Electrons at fillings 1/7, 3/10 and 1/2 of the n = 1 Landau level, with softened Coulomb repulsion

Spin-polarized electrons on the infinite plane are confined to the n = 1 Landau level, with ν particles per flux quantum. Lengths are in magnetic lengths ℓ, and energies in e²/ℓ. The Coulomb law is softened over a length 2. The pair potential is v(r) = 1/√(r² + 4), with transform v̂(k) = 2π exp(−2k)/k. The level's form factor is F = 1 − (1/2)x, with x = k². We bound ε, the least interaction energy per particle less the uniform mean field, in this projected model.

Bounds are rounded outwards: lower ones and their terms down, and upper ones (the trial states' energies) up. Gaps and percentages come from the printed numbers.

The guiding centres Rⱼ have a structure factor s = ⟨|Σⱼ exp(ik·Rⱼ)|²⟩/N ≥ 0, averaged over angles and without the mean density's peak. Write x = k² and [f] = ∫s f exp(−x/2) dx. A particle has on average aₘ = 2ν − 2(−1)ᵐ + [Lₘ] ≥ 0 partners of relative angular momentum m, with Laguerre's Lₘ(x). The statistics make aₘ = 0 for even m. With U = (1 − (1/2)x)² v̂/(4π), ε = ε₀ + [U]/2, where ε₀ = −½∫U exp(−x/2) dx = −0.17213, rounded down. Since s ≥ 0, any W ≤ U has [W] ≤ [U]. A certificate is a W whose moment the constraints bound from below. Interval arithmetic proves each inequality for all x > 0.

Those are the pair constraints. For three-fermion operators O, ⟨O†O + OO†⟩ ≥ 0 gives matrix conditions on the same unknowns. T2 is for a pair with odd m and a hole with angular momentum j about it, up to some m + j. Its diagonal is aₘ/4 + [ψ] ≥ 1, where ψ = 2(i!/(i + l)!) xˡ Lᵢ⁽ˡ⁾(x)² exp(−x/2), i = min(m, j) and l = |m − j|. T1 is for three particles, up to some total angular momentum, and starts with 3a₁ + a₃ ≥ 16 − 16/(3ν).

ν = 1/7.
W = 0.0426L₀ + 0.0299L₁ + 0.0205L₂ + 0.0133L₃ + 0.0076L₄ + 0.0041L₅ + 0.0018L₆ + 0.0006L₇ = 0.1204 − 0.1767x + 0.1866x²/2 − 0.1417x³/6 + 0.0761x⁴/24 − 0.0275x⁵/120 + 0.006x⁶/720 − 0.0006x⁷/5040 ≤ U

x | 0.5 | 1.1 | 2 | 4.2 | 7 | 9.8 | 15
U | 0.09670 | 0.01185 | 0 | 0.00490 | 0.00595 | 0.00464 | 0.00236
W | 0.05261 | 0.01178 | −0.00482 | 0.00452 | −0.00138 | 0.00190 | −0.1624

So [W] = 0.0492 − 0.2408ν + 0.0299a₁ + 0.0133a₃ + 0.0041a₅ + 0.0006a₇, and ε ≥ −0.17213 + 0.00740 = −0.16473.

ν = 3/10.
W = 0.000847L₀ + 0.000723L₂ + 0.000484L₃ + 0.000136L₄ − 0.000041L₆ = 0.002149 − 0.003196x + 0.002376x²/2 − 0.000208x³/6 − 0.000479x⁴/24 + 0.000246x⁵/120 − 0.000041x⁶/720 ≤ U

x | 0.5 | 1 | 2.1 | 4 | 7.2 | 10 | 14.7
U | 0.09670 | 0.01692 | 0.00005 | 0.00458 | 0.00588 | 0.00453 | 0.00246
W | 0.00084 | 0.00009 | 0.00005 | 0.00291 | 0.00588 | 0.00279 | 0.00238

So [W] = 0.002362 − 0.004298ν + 0.000484a₃, and ε ≥ −0.17213 + 0.00053 = −0.17160.

ν = 1/2.
W = 0.00041L₀ + 0.00036L₂ + 0.000155L₃ = 0.000925 − 0.001185x + 0.000825x²/2 − 0.000155x³/6 ≤ U

x | 0.5 | 1 | 2 | 4 | 7 | 9.8 | 15
U | 0.09670 | 0.01692 | 0 | 0.00458 | 0.00595 | 0.00464 | 0.00236
W | 0.00043 | 0.00013 | −2×10⁻⁶ | 0.00113 | 0.00398 | 0.00461 | −0.01123

So [W] = 0.00123 − 0.00185ν + 0.000155a₃, and ε ≥ −0.17213 + 0.00015 = −0.17198.

Upper bounds come from Hartree–Fock states. Uniform occupation gives νε₀, and each density wave adds its direct energy less its exchange.

State | ν = 1/7 | ν = 3/10 | ν = 1/2
uniform occupation | −0.0245 | −0.0516 | −0.0860
stripes | −0.1356 (period 6.7) | −0.1520 (period 5.6) | −0.1596 (period 5.4)
triangular Wigner crystal | −0.1568 | −0.1615 | −0.1616
triangular crystal of 2-particle bubbles | −0.1275 | −0.1585 | −0.1626
triangular crystal of 3-particle bubbles | – | −0.1468 | −0.1618

Optimized lower bounds follow, first from the pair constraints up to a given m, and last with one group of them left out.

Constraints | ν = 1/7 | ν = 3/10 | ν = 1/2 | Time
s ≥ 0 alone | −0.1722 | −0.1722 | −0.1722 | –
m ≤ 1 | −0.1722 | −0.1722 | −0.1722 | 0.04 s
m ≤ 3 | −0.1702 | −0.1718 | −0.1720 | 0.05 s
m ≤ 5 | −0.1666 | −0.1717 | −0.1720 | 0.07 s
m ≤ 7 | −0.1645 | −0.1716 | −0.1720 | 0.1 s
m ≤ 11 | −0.1635 | −0.1716 | −0.1720 | 0.1 s
m ≤ 15 | −0.1635 | −0.1716 | −0.1720 | 0.1 s
m ≤ 19 | −0.1635 | −0.1716 | −0.1720 | 0.2 s
pairs and T1 to 15 | −0.1635 | −0.1716 | −0.1716 | 0.2 s
pairs and T2 to 4 | −0.1635 | −0.1716 | −0.1718 | 0.2 s
pairs and T2 to 10 | −0.1634 | −0.1711 | −0.1714 | 0.4 s
pairs and T1 to 15 and T2 to 16 | −0.1633 | −0.1702 | −0.1708 | 1.5 s
m ≤ 19 without the statistics' zeros | −0.1635 | −0.1717 | −0.1720 | –
m ≤ 19 without aₘ ≥ 0 | −0.1719 | −0.1719 | −0.1720 | –

With gaps relative to the best trial state's gain over uniform occupation:
At ν = 1/7, −0.1633 ≤ ε ≤ −0.1568 (4.9%); T1 and T2 close 3.0% of the gap that pairs leave.
At ν = 3/10, −0.1702 ≤ ε ≤ −0.1615 (7.9%); T1 and T2 close 14% of the gap that pairs leave.
At ν = 1/2, −0.1708 ≤ ε ≤ −0.1626 (11%); T1 and T2 close 13% of the gap that pairs leave.

The first amplitudes at the relaxations' optima are uncertified, and 0 means under 0.0005. They're left out for ν = 1/2.

m | 1 | 3 | 5 | 7
pseudopotential Vₘ | 0.287 | 0.237 | 0.201 | 0.176
ν = 1/7: aₘ with pair constraints | 0 | 0 | 0 | 0
with T1 and T2 | 0 | 0 | 0 | 0
in the best trial state | 0 | 0.01 | 0.10 | 0.39
ν = 3/10: aₘ with pair constraints | 0.11 | 0 | 2.68 | 3.86
with T1 and T2 | 0.07 | 0.91 | 1.86 | 0.68
in the best trial state | 0.17 | 1.05 | 1.92 | 1.68